Concavity in a coupling for the spin-1 XXZ model on an open chain of four sites

The bonds ⟨ij⟩ are 1–2, 2–3, 3–4. H = Σ J [SᵢˣSⱼˣ + SᵢʸSⱼʸ + Δ SᵢᶻSⱼᶻ], in the sector whose total Sᶻ is N below its maximum. Bound the lowest eigenvalue E(Δ) over the whole range given, and at its midpoint the ground-state mean O of dH/dΔ, which is Σ J SᵢᶻSⱼᶻ.
  (a) N = 4; J = 6 on 2–3 and 2 elsewhere; 2 ≤ Δ ≤ 6
  (b) N = 4; J = 2; 1 ≤ Δ ≤ 5
  (c) N = 4; J = 4 on 2–3 and 6 elsewhere; 1 ≤ Δ ≤ 3

Bounds are rounded outwards (lower ones down, upper ones up). Percentages come from the rounded numbers as printed.

(a) Turn sites 1 and 3 by π about z, which reverses the sign of the transverse terms (Marshall). Label each site by its number m of steps down from Sᶻ = 1, and write each coefficient as ψ times the root of the product of the binomial coefficients C(2, m). No off-diagonal element is positive, so by Perron–Frobenius some ground state is nonnegative and has every symmetry. Up to the site permutation (1 4)(2 3), and flipping all spins, the amplitudes (with their weights) are ψ₁ on 2200 (2), ψ₂ on 2110 (8), ψ₃ on 2101 (16), ψ₄ on 2020 (2), ψ₅ on 2011 (16), ψ₆ on 2002 (2), ψ₇ on 1201 (8), ψ₈ on 1111 (16). The weight w counts the configurations that share an amplitude, times that product. H is symmetric for the squared norm Σ wψ², and ⟨H⟩ = Σ wψ(Hψ)/Σ wψ². On the amplitudes, H acts as
  (Hψ)₁ = −2Δψ₁ − 12ψ₂
  (Hψ)₂ = −3ψ₁ − 4ψ₃ − 3ψ₄
  (Hψ)₃ = −2ψ₂ − 6ψ₅ − 2ψ₇
  (Hψ)₄ = −12ψ₂ − 10Δψ₄ − 8ψ₅
  (Hψ)₅ = −6ψ₃ − ψ₄ − 2Δψ₅ − ψ₆ − 4ψ₈
  (Hψ)₆ = −8ψ₅ + 2Δψ₆
  (Hψ)₇ = −4ψ₃ − 6Δψ₇ − 12ψ₈
  (Hψ)₈ = −4ψ₅ − 6ψ₇

For any positive ψ, the lowest level is a weighted average of the entry-by-entry ratios Hψ/ψ, as the overlap of ψ with that nonnegative ground state shows. So the least ratio is a lower bound (Barta). Barta's bound at the two ends:
  at Δ = 2, ψ = (6, 9, 3, 57, 5, 2, 4, 2) gives Hψ = (−132, −201, −56, −1288, −105, −32, −84, −44) and E ≥ −1288/57 ≥ −22.60
  at Δ = 6, ψ = (1, 2, 1, 37, 1, 1, 1, 1) gives Hψ = (−36, −118, −12, −2252, −60, 4, −52, −10) and E ≥ −2252/37 ≥ −60.87
A minimum of linear functions is concave, so in between E lies above the chord through these bounds: E ≥ −3.465 − 9.5675Δ.

The trial state (0, 1, 0, 14, 0, 0, 0, 0) gives
  E ≤ [−336 − 336 + (−3920)Δ]/(8 + 392) = (−672 − 3920Δ)/400,
so −41.735 ≤ E(4) ≤ −40.88. The midpoint's ground state is a trial state at both ends, so E(midpoint ± s) ≤ E(midpoint) ± sO. Thus (−60.87 + 40.88)/2 ≤ O ≤ (−40.88 + 22.6)/2, or −9.995 ≤ O ≤ −9.140. Numerically (uncertified) E(4) ≈ −41.167 and O ≈ −9.700, so the range is 8.8% of |O|.

(b) Now
  (Hψ)₁ = 2Δψ₁ − 4ψ₂
  (Hψ)₂ = −ψ₁ − 4ψ₃ − ψ₄
  (Hψ)₃ = −2ψ₂ − 2ψ₅ − 2ψ₇
  (Hψ)₄ = −4ψ₂ − 6Δψ₄ − 8ψ₅
  (Hψ)₅ = −2ψ₃ − ψ₄ − 2Δψ₅ − ψ₆ − 4ψ₈
  (Hψ)₆ = −8ψ₅ − 2Δψ₆
  (Hψ)₇ = −4ψ₃ − 2Δψ₇ − 4ψ₈
  (Hψ)₈ = −4ψ₅ − 2ψ₇

Barta's bound at the two ends:
  at Δ = 1, ψ = (3, 6, 5, 33, 11, 12, 6, 6) gives Hψ = (−18, −56, −46, −310, −101, −112, −56, −56) and E ≥ −310/33 ≥ −9.40
  at Δ = 5, ψ = (1, 2, 1, 53, 3, 2, 1, 1) gives Hψ = (2, −58, −12, −1622, −91, −44, −18, −14) and E ≥ −1622/53 ≥ −30.61
The chord gives E ≥ −4.0975 − 5.3025Δ.

The trial state (0, 1, 0, 15, 1, 1, 0, 0) gives
  E ≤ [−120 − 360 − 256 − 16 + (−2700 − 32 − 4)Δ]/(8 + 450 + 16 + 2) = (−752 − 2736Δ)/476,
so −20.005 ≤ E(3) ≤ −18.82. The ends then give (−30.61 + 18.82)/2 ≤ O ≤ (−18.82 + 9.4)/2, or −5.895 ≤ O ≤ −4.710. Numerically E(3) ≈ −18.950 and O ≈ −5.644, so the range is 21% of |O|.

(c) Now
  (Hψ)₁ = 8Δψ₁ − 8ψ₂
  (Hψ)₂ = −2ψ₁ − 12ψ₃ − 2ψ₄
  (Hψ)₃ = −6ψ₂ − 4ψ₅ − 6ψ₇
  (Hψ)₄ = −8ψ₂ − 16Δψ₄ − 24ψ₅
  (Hψ)₅ = −4ψ₃ − 3ψ₄ − 6Δψ₅ − 3ψ₆ − 12ψ₈
  (Hψ)₆ = −24ψ₅ − 8Δψ₆
  (Hψ)₇ = −12ψ₃ − 4Δψ₇ − 8ψ₈
  (Hψ)₈ = −12ψ₅ − 4ψ₇

Barta's bound at the two ends:
  at Δ = 1, ψ = (2, 8, 7, 57, 21, 29, 8, 11) gives Hψ = (−48, −202, −180, −1480, −544, −736, −204, −284) and E ≥ −1480/57 ≥ −25.97
  at Δ = 3, ψ = (1, 3, 2, 59, 7, 7, 2, 2) gives Hψ = (0, −144, −58, −3024, −356, −336, −64, −92) and E ≥ −3024/59 ≥ −51.26
The chord gives E ≥ −13.325 − 12.645Δ.

The trial state (0, 1, 1, 15, 3, 3, 0, 1) gives
  E ≤ [−336 − 288 − 2400 − 3360 − 432 − 576 + (−7200 − 864 − 144)Δ]/(8 + 16 + 450 + 144 + 18 + 16) = (−7392 − 8208Δ)/652,
so −38.615 ≤ E(2) ≤ −36.51. The ends then give (−51.26 + 36.51) ≤ O ≤ (−36.51 + 25.97), or −14.750 ≤ O ≤ −10.540. Numerically E(2) ≈ −36.889 and O ≈ −13.093, so the range is 32% of |O|.